The transverse-field Ising model on a heptagonal prism, at Γ = 1

With Pauli matrices on 14 sites, H = C − Γ Σ Xᵢ and C = Σ J ZᵢZⱼ over 21 bonds:
J = 1 on the path 1–2–…–7, the path 8–9–…–14, 1–7, 1–8, 2–9, 3–10, 4–11, 5–12, 6–13, 7–14, 8–14
Bound the lowest energy E₀.

Bounds are rounded outwards (lower ones down, upper ones up), and the values g(b) are rounded down before they are summed. Errors come from the printed bounds.

C is least, −17, in 14 configurations, such as {2,4,6,7,8,10,12} down, which frustrates 6–7, 13–14. So −17 − 14×1 = −31 ≤ E₀ ≤ −17. Give each site half of its bonds' energy, of size at most ½Σ|J|. Xᵢ anticommutes with that, so E₀ ≥ −14×√(1² + 1.5²) ≥ −25.239. That ignores frustration. Sharing out only 0.9C, and bounding the rest by C's minimum, E₀ ≥ −0.1×17 − 14×√(1² + 1.35²) ≥ −25.221.

No off-diagonal element is positive, so E₀ ≥ min Hψ/ψ over configurations, for any ψ > 0 (Barta). Take ψ = r^(C/2) with r = 0.684. If flipping site i raises C by 2bᵢ, then Hψ/ψ = Σ g(bᵢ) with g(b) = −b/2 − 0.684ᵇ, which is at least −1.821 at b = 3, −1.184 at 1, −0.962 at −1, −1.625 at −3. The worst configuration at each value of C:
C | configurations | down spins of the worst | Hψ/ψ
−17 | 14 | {2,4,6,7,8,10,12} | 10g(3) + 4g(1) ≥ −22.946
−15 | 28 | {2,4,6,8,10,12} | 10g(3) + 2g(1) + 2g(−1) ≥ −22.502
−13 | 28 | {1,2,4,6,8,10,12} | 8g(3) + 4g(1) + 2g(−1) ≥ −21.228
−11 | 168 | {2,4,5,7,8,10} | 7g(3) + 5g(1) + g(−1) + g(−3) ≥ −21.254
−9 | 462 | {2,4,7,8,10} | 8g(3) + 2g(1) + 2g(−1) + 2g(−3) ≥ −22.11
−7 | 784 | {1,3,5,8,9,11} | 6g(3) + 3g(1) + 4g(−1) + g(−3) ≥ −19.951
−5 | 1456 | {2,4,5,8,10} | 5g(3) + 4g(1) + 3g(−1) + 2g(−3) ≥ −19.977
−3 | 2394 | {2,4,8,10} | 6g(3) + 2g(1) + 2g(−1) + 4g(−3) ≥ −21.718
−1 | 2870 | {1,2,4,8,10} | 4g(3) + 3g(1) + 4g(−1) + 3g(−3) ≥ −19.559
1 | 2828 | {2,3,7,8} | 3g(3) + 4g(1) + 3g(−1) + 4g(−3) ≥ −19.585
3 | 2380 | {2,7,8} | 4g(3) + 2g(1) + 2g(−1) + 6g(−3) ≥ −21.326
5 | 1526 | {1,3,8,9} | 2g(3) + 3g(1) + 4g(−1) + 5g(−3) ≥ −19.167
7 | 786 | {2,3,8} | g(3) + 4g(1) + 3g(−1) + 6g(−3) ≥ −19.193
9 | 392 | {2,8} | 2g(3) + 2g(1) + 2g(−1) + 8g(−3) ≥ −20.934
11 | 168 | {1,2,8} | 3g(1) + 4g(−1) + 7g(−3) ≥ −18.775
13 | 70 | {1,2} | 2g(1) + 4g(−1) + 8g(−3) ≥ −19.216
15 | 28 | {1} | g(3) + 3g(−1) + 10g(−3) ≥ −20.957
21 | 2 | {} | 14g(−3) ≥ −22.75
So Barta's bound is E₀ ≥ −22.946.

The eigenvector certifies −21.22546 ≤ E₀ ≤ −21.22545. It has mean X ≈ 0.53, and weight ≈ 0.38 on the 14 minima of C. Optimized Barta and Rayleigh bounds, with sizes counted after symmetry, and errors from that upper end relative to the 4.22545 that it gains below −17:
  log ψ ∝ C (1 parameter): −22.921 (40%) and −20.915 (7.3%)
  a weight per bond (2 parameters): −22.678 (34%) and −20.918 (7.3%)
  + ZᵢZⱼ at distance 2 (4 parameters): −21.487 (6.2%) and −21.166 (1.4%)
  + all ZᵢZⱼ (7 parameters): −21.418 (4.6%) and −21.179 (1.1%)
  + any function of each bᵢ (8 parameters): −21.374 (3.5%) and −21.202 (0.55%)
Minimizing ⟨H⟩ subject only to ⟨O†O⟩ ≥ 0 needs no enumeration. It gives −22.662 (34%; 22 moments) with O spanned by 1 and single Paulis, −22.662 (34%; 43 moments) with bond ZZ too and −22.222 (24%; 247 moments, 0.4 s) with all bond strings.

The two simple lower bounds at other fields, each retuned, with wC shared out among the sites and the rest bounded by C's minimum:
Γ | w | anticommutation ≥ | r | Barta ≥ | E₀ ≤
0.25 | 0.25 | −19.06 | 0.45 | −17.68 | −17.33
3 | 1 | −46.96 | 0.8556 | −46.06 | −43.88
10 | 1 | −141.57 | 0.9519 | −141.33 | −140.52